The head of the 3 ← 0 band of ¹¹B³²S⁻

For the ¹Σ⁺ state of ¹¹B³²S⁻, let ρ = r/(1.696 Å) > 0 be the scaled bond length and z = 1 − 1/ρ. At rotational quantum number J, in cm⁻¹,

H_J = 0.7156(−d²/dρ² + J(J + 1)/ρ²) + V, V = 342300z² − 294000z³ − 353000z⁴ − 56000z⁵ + 6300000z⁶.

The constant B = 0.7156 belongs to the reduced mass 8.1894 u. V was fitted to CCSD(T)/def2-TZVPPD energies from 1.46 to 2.06 Å (rms error 4 cm⁻¹ about its unrounded minimum) and made to keep a single well outside that range; the rounded numbers define H_J.

Its eigenvalues are E(v, J), v = 0, 1, …. The R branch has lines R(J) = E(3, J + 1) − E(0, J). Find a J at which they stop rising and turn back, and prove it. All claims are about this model, not about experiment.

Bounds, including derived ones, are rounded outwards (lower ones down, upper ones up). Widths come from the rounded bounds, not all of which are printed.

An uncertified grid solution has rotational constants B₀ = 0.71271 and B₃ = 0.69528. With m = J + 1 the lines are then near 2898.51 + 1.40799m − 0.01743m², highest at J ≈ 39.4. The centrifugal term −4Dm³, with D = 0.7156²/342300 = 1.50×10⁻⁶, moves this to 38.6, and the grid's own lines peak at J = 39. A proof needs opposite signs for

R(39) − R(38) = E(3, 40) − E(3, 39) − E(0, 39) + E(0, 38),
R(40) − R(39) = E(3, 41) − E(3, 40) − E(0, 40) + E(0, 39).

Upper bounds alone decide neither. Sharp lower bounds up to v = 3 need a rough one on v = 4. Sturm's theorem gives V ≥ 273000(z − 0.002)² − 6 on z < 1. This Kratzer potential has the exact levels 273000·0.998²·(1 − g/n²) − 6, with g = 273000/0.7156 = 381498.044 and n = v + ½ + √(g + (J + ½)²). Hence E(4, 38) ≥ 4942.8 (n = 623.354016), E(4, 39) ≥ 4996.8 (n = 623.417033), E(4, 40) ≥ 5052.1 (n = 623.481659) and E(4, 41) ≥ 5108.8 (n = 623.547893).

At J = 40, the 4 functions ρ^(680.9 + k) exp(−672ρ), k = 0, 1, 2, 3, have Ritz values θ = 1658.1971, 2626.8022, 3583.7838, 4529.4933, rounded up. The residuals (H − θᵢ)φᵢ of the Ritz vectors have the Gram matrix

G ≈ [29.9846, −155.271, 5.59654, 9.94870; −155.271, 824.955, −231.157, 81.0150; 5.59654, −231.157, 2099.52, −605.971; 9.94870, 81.0150, −605.971, 4019.19].

The distances to 5052.1 are d = 3393.90, 2425.30, 1468.32, 522.607. Lehmann's lower bounds are the eigenvalues of the matrix form of Temple's formula,

θᵢδᵢⱼ − Gᵢⱼ/√(dᵢdⱼ) ≈ [1658.1882, 0.0541, −0.0025, −0.0075; 0.0541, 2626.4620, 0.1225, −0.0720; −0.0025, 0.1225, 3582.3539, 0.6918; −0.0075, −0.0720, 0.6918, 4521.8026],

namely E(0, 40) ≥ 1658.1881, E(1, 40) ≥ 2626.4620, E(2, 40) ≥ 3582.3533 and E(3, 40) ≥ 4521.8031.

The table's first two rows take their upper bounds from ρ^680.9 to ρ^683.9, times exp(−672ρ), and each later row adds one power at either end. Widths of enclosures are relative to 2B = 1.4312, the spacing of lines near the band's origin. Bounds that are not printed are kept to 7 decimals. Lehmann's times leave out optimizing the Kratzer potential and the exponents.

lower bounds | width of E(0, 40) | width of E(3, 40) | R(39) − R(38) | R(40) − R(39) | time
Kratzer | 4420% | 23400% | [−399, 399] | [−399, 399] | 200 ms
Lehmann, 4 functions | 0.63% | 537% | [−8, 8] | [−8, 8] | 20 ms
Lehmann, 6 functions | 0.0016% | 519% | [−8, 8] | [−8, 8] | 30 ms
Lehmann, 8 functions | 7.0×10⁻⁶% | 0.72% | [−0.010, 0.012] | [−0.046, −0.025] | 40 ms
Lehmann, 10 functions | 7.0×10⁻⁶% | 0.040% | [0.0004, 0.0015] | [−0.0362, −0.0349] | 50 ms
Lehmann, 12 functions | 7.0×10⁻⁶% | 0.00024% | [0.0009720, 0.0009789] | [−0.0354936, −0.0354865] | 50 ms
Lehmann, 14 functions | 7.0×10⁻⁶% | 1.4×10⁻⁵% | [0.0009752, 0.0009757] | [−0.0354903, −0.0354898] | 60 ms

Both signs are first decided with 10 functions. The last row gives

J | E(0, J) | E(3, J + 1) | R(J)
38 | [1546.3202239, 1546.3202240] | [4472.8548450, 4472.8548451] | [2926.5346210, 2926.5346212]
39 | [1601.5560622, 1601.5560623] | [4528.0916587, 4528.0916589] | [2926.5355964, 2926.5355967]
40 | [1658.1892768, 1658.1892769] | [4584.6893833, 4584.6893834] | [2926.5001064, 2926.5001066]

So the R branch of ¹¹B³²S⁻ turns back at J = 39, about 28.0 cm⁻¹ above the band's origin. Both estimates name the right line.

Gaps and ratios use the printed bounds unless stated. Intermediate decimals and uncertified values are each rounded from full precision.